Weighted cluster bounds for the t–J–V model on the chain at n = 4/5

Spin-½ electrons move on an infinite one-dimensional lattice, and the operators c are projected so that no site is doubly occupied. The bonds are j–(j+1). Each site has two bonds.

  H = Σ_bonds [−t T_ij + V n_i n_j + J(S_i·S_j − (1/4) n_i n_j)],

with T_ij = Σ_σ (c†_iσ c_jσ + h.c.), n_i = n_i↑ + n_i↓ and S_i the spin at i. Here t = 1, V = 1 and J = 1.5. There are n = 4/5 electrons per site, and e is the ground-state energy per site. How well do clusters of 2 to 10 sites bound e from below?

Bounds are rounded outwards (lower ones down, upper ones up), and a tiny safety margin can shift even round values. Unless stated otherwise, gaps and percentages come from the printed numbers.

Single bonds. First write H as a sum of two-site operators h.
  1 per cell: h = −T_12 + 1.5 S_1·S_2 + 0.625 n_1 n_2. With N = 0 to 2 electrons the lowest levels are 0, −1 and −0.5.
A bond holds N = 8/5 on average, and the cheapest mixture has N = 1 and 2, with weights 2/5 and 3/5, so e ≥ 2/5 × (−1) + 3/5 × (−0.5) = −0.7000.

Upper bounds come from trial states. Uncorrelated sites, filled at random, have energy 0.4. A Fermi sea with one fixed spin direction on each site in a quadrupled cell (a net spin of 0.15 per site, densities that differ by up to 0.50 on equivalent sites) gives e ≤ 0.0074. Matrix-product states of bond dimension 16, 40 and 100 give e ≤ −0.4151, −0.4168 and −0.4171. A gap is the distance from a lower bound to −0.4171, relative to the energy 0.4 + 0.4171 = 0.8171 gained over the uncorrelated sites.

Anderson's clusters. Averaging a ground state over the lattice's symmetries keeps its energy and gives equivalent terms equal means. So if a cluster operator h has the same total coefficient, for each type of term, as one cell of H − μ Σ n_i, then e − 0.8μ = ⟨h⟩, which is at least the lowest level λ of h over all sectors of particle number and Sᶻ. Each bound has its own best μ, and a cluster's means refer to a mixture of the lowest states of h with the right density. The table gives the lower bound on e when each total is shared equally, and when the shares are optimized.
row | sites | bonds | largest sector | equal weights | optimized | gap | seconds
(a) | 0 1 2 | 2 | 6 | −0.5559 | −0.5501 | 16% | <0.1
(b) | 0 1 2 3 | 3 | 12 | −0.5363 | −0.4884 | 8.7% | <0.1
(c) | 0 1 2 3 4 | 4 | 30 | −0.5640 | −0.4884 | 8.7% | 0.1
(d) | 0 1 2 3 4 5 | 5 | 90 | −0.4976 | −0.4532 | 4.4% | 0.2
(e) | 0 1 2 3 4 5 6 | 6 | 210 | −0.4937 | −0.4454 | 3.5% | 0.3
(f) | 0 1 2 3 4 5 6 7 | 7 | 560 | −0.4846 | −0.4394 | 2.7% | 0.8
(g) | 0 1 2 3 4 5 6 7 8 | 8 | 1680 | −0.4760 | −0.4342 | 2.1% | 2
(h) | 0 1 2 3 4 5 6 7 8 9 | 9 | 4200 | −0.4824 | −0.4342 | 2.1% | 8
With equal weights (c) and (h) each lose to some smaller cluster. Optimized, (d) with 6 sites beats every equal-weight row.

Number the sites as listed, from 1. Row (a) has bonds 12 23. Its optimized weights, at μ = 2.12, round to
  h = −(T_12 + T_23)/2 + 1.5(S_1·S_2 + S_2·S_3)/2 + 0.625(n_1 n_2 + n_2 n_3)/2 − 1.25(n_1 + n_3)/2 − 0.87 n_2.
With 0, 1, 2, … electrons the lowest levels are about 0.00, −1.47, −2.247, −2.245. The proved minimum gives e ≥ −2.2467 + 2.12 × 0.8 = −0.5507. A separate certificate, not shown, has less rounded coefficients, and its own minimum over all particle numbers gives −0.5501.

Row (c) has bonds 12 23 34 45. Its optimized weights, at μ = 1.82, round to
  h = −0.23(T_12 + T_45)/2 − 0.77(T_23 + T_34)/2 + 0.42(S_1·S_2 + S_4·S_5)/2 + 1.08(S_2·S_3 + S_3·S_4)/2 + 0.41(n_1 n_2 + n_4 n_5)/2 + 0.215(n_2 n_3 + n_3 n_4)/2 − 0.45(n_1 + n_5)/2 − 0.91(n_2 + n_4)/2 − 0.46 n_3.
The levels are about 0.00, −1.01, −1.66, −1.86, −1.944, −1.897. The proved minimum gives e ≥ −1.9444 + 1.82 × 0.8 = −0.4884.

Row (d) has bonds 12 23 34 45 56. Its optimized weights, at μ = 1.63, round to
  h = −0.25(T_12 + T_56)/2 − 0.46(T_23 + T_45)/2 − 0.29 T_34 + 0.33(S_1·S_2 + S_5·S_6)/2 + 0.71(S_2·S_3 + S_4·S_5)/2 + 0.46 S_3·S_4 + 0.24(n_1 n_2 + n_5 n_6)/2 + 0.245(n_2 n_3 + n_4 n_5)/2 + 0.14 n_3 n_4 − 0.29(n_1 + n_6)/2 − 0.63(n_2 + n_5)/2 − 0.71(n_3 + n_4)/2.
The levels are about 0.00, −0.77, −1.32, −1.61, −1.757, −1.757, −1.710. The proved minimum gives e ≥ −1.7573 + 1.63 × 0.8 = −0.4533. A separate certificate with less rounded coefficients gives −0.4532.

Row (g) has bonds 12 23 34 45 56 67 78 89. In its certificate, at μ = 1.657, h is the sum over rows of the coefficient times the average of the operators.
operators | equal share | mean at equal shares (uncertified) | optimized coefficient, rounded
T_ij, total −1:
  T_12, T_89 | 1/4 | 0.19 | −0.075
  T_23, T_78 | 1/4 | 0.44 | −0.2
  T_34, T_67 | 1/4 | 0.53 | −0.325
  T_45, T_56 | 1/4 | 0.37 | −0.4
S_i·S_j, total 1.5:
  S_1·S_2, S_8·S_9 | 1/4 | −0.52 | 0.115
  S_2·S_3, S_7·S_8 | 1/4 | −0.18 | 0.3
  S_3·S_4, S_6·S_7 | 1/4 | −0.22 | 0.485
  S_4·S_5, S_5·S_6 | 1/4 | −0.28 | 0.6
n_i n_j, total 0.625:
  n_1 n_2, n_8 n_9 | 1/4 | 0.78 | 0.053
  n_2 n_3, n_7 n_8 | 1/4 | 0.50 | 0.129
  n_3 n_4, n_6 n_7 | 1/4 | 0.43 | 0.194
  n_4 n_5, n_5 n_6 | 1/4 | 0.56 | 0.249
n_i, total −1.657:
  n_1, n_9 | 2/9 | 0.94 | −0.067
  n_2, n_8 | 2/9 | 0.84 | −0.236
  n_3, n_7 | 2/9 | 0.67 | −0.431
  n_4, n_6 | 2/9 | 0.76 | −0.592
  n_5 | 1/9 | 0.79 | −0.331
The levels are about 0.00, −0.63, −1.10, −1.39, −1.59, −1.69, −1.749, −1.760, −1.760, −1.71. The proved minimum gives e ≥ −1.7599 + 1.657 × 0.8 = −0.4343. A separate certificate with less rounded coefficients gives −0.4342. Equal weights let ⟨n_1 n_2⟩ exceed ⟨n_3 n_4⟩ by 0.35, and the optimum brings both to about 0.60.

Reweighting (g) gains 0.0418, or 71% of its gap at equal weights. By the unrounded bounds of separate runs, reweighting only S_i·S_j gives 68% of that gain, only n_i gives 53%, only n_i n_j gives 51% and only T_ij gives 40%. Reweighting all but S_i·S_j gives 64%, all but n_i gives 94%, all but n_i n_j gives over 99% and all but T_ij gives 90%.

The gap 0.0171 of (g) splits among the terms of H by the difference of their uncertified means:
term | coefficient per site | mean in the bound | in the best trial state | part of the gap
T_ij | −1 | 0.3684 | 0.3612 | 0.0072
S_i·S_j | 1.5 | −0.2953 | −0.2891 | 0.0093
n_i n_j | 0.625 | 0.6034 | 0.6044 | 0.0006

Result: −0.4342 ≤ e ≤ −0.4171, a gap of 2.1%. The lower bound comes from the separate certificate for row (g). The best mean-field energy found, 0.0074, is too high by 0.4245 to 0.4416.